Casimir bounds for a Heisenberg magnet on the infinite cubic lattice with pendant sites

Site i has spin sᵢ and spin vector Sᵢ (ħ = 1), for which its name also stands. Letters name the sites of a cell, subscripts give the cell's coordinates, and H is the sum of h over all translations. Enclose the ground-state energy per cell, e₀, for
  (a) h = a₀₀₀·a₁₀₀ + a₀₀₀·a₀₁₀ + a₀₀₀·a₀₀₁ + a₀₀₀·b₀₀₀, with spin 1 on site a; 2 on site b
  (b) h = 4a₀₀₀·a₁₀₀ + 4a₀₀₀·a₀₁₀ + 4a₀₀₀·a₀₀₁ + a₀₀₀·b₀₀₀, with spin 1/2 on site a; 5/2 on site b
  (c) h = 5a₀₀₀·a₁₀₀ + 5a₀₀₀·a₀₁₀ + 5a₀₀₀·a₀₀₁ + 2a₀₀₀·b₀₀₀, with all spins 1/2
  (d) h = 3a₀₀₀·a₁₀₀ + 3a₀₀₀·a₀₁₀ + 3a₀₀₀·a₀₀₁ + a₀₀₀·b₀₀₀, with spin 1 on site a; 2 on site b

(a) Giving each term its own lowest eigenvalue, e₀ ≥ −9. Larger blocks can do better, and the addition of angular momenta solves some of them. Translates of a term count as the same term.

If the spins of two groups of sites add up to p ≥ q, the scalar product of their spin vectors is at least −q(p + 1). Allowing stars (a site with some of its neighbours), write h as the sum of the left sides in
  (1/2)a₀₀₀·b₀₀₀ ≥ −(1/2)·1·3 = −3/2
  (1/2)a₁₁₁·(a₁₁₀ + a₁₀₁ + a₀₁₁ + b₁₁₁ + a₂₁₁ + a₁₂₁ + a₁₁₂) ≥ −(1/2)·1·9 = −9/2
The shared terms add up: 1/2 + 1/2 = 1 for a₀₀₀·b₀₀₀; (1/2)·2 = 1 for a₀₀₀·a₀₀₁, a₀₀₀·a₀₁₀, a₀₀₀·a₁₀₀. So e₀ ≥ −6. Allowing bipartite blocks (two groups with every bond between them) gains nothing.

For an upper bound, take the state, repeated under the translations (x, y, z) with x + y + z even, with
  a₀₀₀ᶻ = −1, a₁₀₀ᶻ = 1, b₀₀₀ᶻ = 2, b₁₀₀ᶻ = −2
A bond between separate factors of the state gives ⟨Sᵢᶻ⟩⟨Sⱼᶻ⟩. Two cells give e₀ ≤ [−1 − 1 − 1 + (−1)·2 − 1 − 1 − 1 − 2]/2 = −5.

Hence −6 ≤ e₀ ≤ −5, a gap of 20% of the trial energy's depth below the spectrum's mean (at 0).

(b) Term by term, e₀ ≥ −43/4.

Allowing stars, write h as the sum of the left sides in
  a₁₁₁·(a₁₁₀ + a₁₀₁ + a₀₁₁ + a₂₁₁ + a₁₂₁ + a₁₁₂) ≥ −(1/2)·4 = −2
  a₁₁₁·(a₁₁₀ + a₁₀₁ + a₀₁₁ + b₁₁₁ + a₂₁₁ + a₁₂₁ + a₁₁₂) ≥ −(1/2)·(13/2) = −13/4
Here 1·2 + 1·2 = 4 for a₀₀₀·a₀₀₁, a₀₀₀·a₀₁₀, a₀₀₀·a₁₀₀. So e₀ ≥ −21/4 = −5.25. Allowing bipartite blocks gains nothing.

For an upper bound, take the state, repeated under the translations (x, y, z) with x + y + z even, with
  a₀₀₀ᶻ = 1/2, a₁₀₀ᶻ = −1/2, b₀₀₀ᶻ = −5/2, b₀₀₁ᶻ = 5/2
Two cells give e₀ ≤ [4·(1/2)·(−1/2) + 4·(1/2)·(−1/2) + 4·(1/2)·(−1/2) + (1/2)·(−5/2) + 4·(−1/2)·(1/2) + 4·(−1/2)·(1/2) + 4·(−1/2)·(1/2) + (−1/2)·(5/2)]/2 = −17/4 = −4.25.

Hence −5.25 ≤ e₀ ≤ −4.25, a gap of 24% of the trial energy's depth below the spectrum's mean (at 0).

(c) Term by term, e₀ ≥ −51/4.

Allowing stars, write h as the sum of the left sides in
  (1/2)a₁₁₁·(a₁₁₀ + a₁₀₁ + a₀₁₁ + a₂₁₁ + a₁₂₁ + a₁₁₂) ≥ −(1/2)·(1/2)·4 = −1
  2a₁₁₁·(a₁₁₀ + a₁₀₁ + a₀₁₁ + b₁₁₁ + a₂₁₁ + a₁₂₁ + a₁₁₂) ≥ −2·(1/2)·(9/2) = −9/2
Here (1/2)·2 + 2·2 = 5 for a₀₀₀·a₀₀₁, a₀₀₀·a₀₁₀, a₀₀₀·a₁₀₀. So e₀ ≥ −11/2 = −5.5. Allowing bipartite blocks gains nothing.

For an upper bound, take the state, repeated under the translations (x, y, z) with x + y + z even, with
  a₀₀₀ᶻ = b₁₀₀ᶻ = −1/2, a₁₀₀ᶻ = b₀₀₀ᶻ = 1/2
Two cells give e₀ ≤ [5·(−1/2)·(1/2) + 5·(−1/2)·(1/2) + 5·(−1/2)·(1/2) + 2·(−1/2)·(1/2) + 5·(1/2)·(−1/2) + 5·(1/2)·(−1/2) + 5·(1/2)·(−1/2) + 2·(1/2)·(−1/2)]/2 = −17/4 = −4.25.

Hence −5.5 ≤ e₀ ≤ −4.25, a gap of 29% of the trial energy's depth below the spectrum's mean (at 0).

(d) Term by term, e₀ ≥ −21.

Allowing stars, write h as the sum of the left sides in
  (1/2)a₁₁₁·(a₁₁₀ + a₁₀₁ + a₀₁₁ + a₂₁₁ + a₁₂₁ + a₁₁₂) ≥ −(1/2)·1·7 = −7/2
  a₁₁₁·(a₁₁₀ + a₁₀₁ + a₀₁₁ + b₁₁₁ + a₂₁₁ + a₁₂₁ + a₁₁₂) ≥ −1·9 = −9
Here (1/2)·2 + 1·2 = 3 for a₀₀₀·a₀₀₁, a₀₀₀·a₀₁₀, a₀₀₀·a₁₀₀. So e₀ ≥ −25/2 = −12.5. Allowing bipartite blocks gains nothing.

For an upper bound, take the state, repeated under the translations (x, y, z) with x + y + z even, with
  a₀₀₀ᶻ = −1, a₁₀₀ᶻ = 1, b₀₀₀ᶻ = 2, b₁₀₀ᶻ = −2
Two cells give e₀ ≤ [3·(−1) + 3·(−1) + 3·(−1) + (−1)·2 + 3·(−1) + 3·(−1) + 3·(−1) − 2]/2 = −11.

Hence −12.5 ≤ e₀ ≤ −11, a gap of 14% of the trial energy's depth below the spectrum's mean (at 0).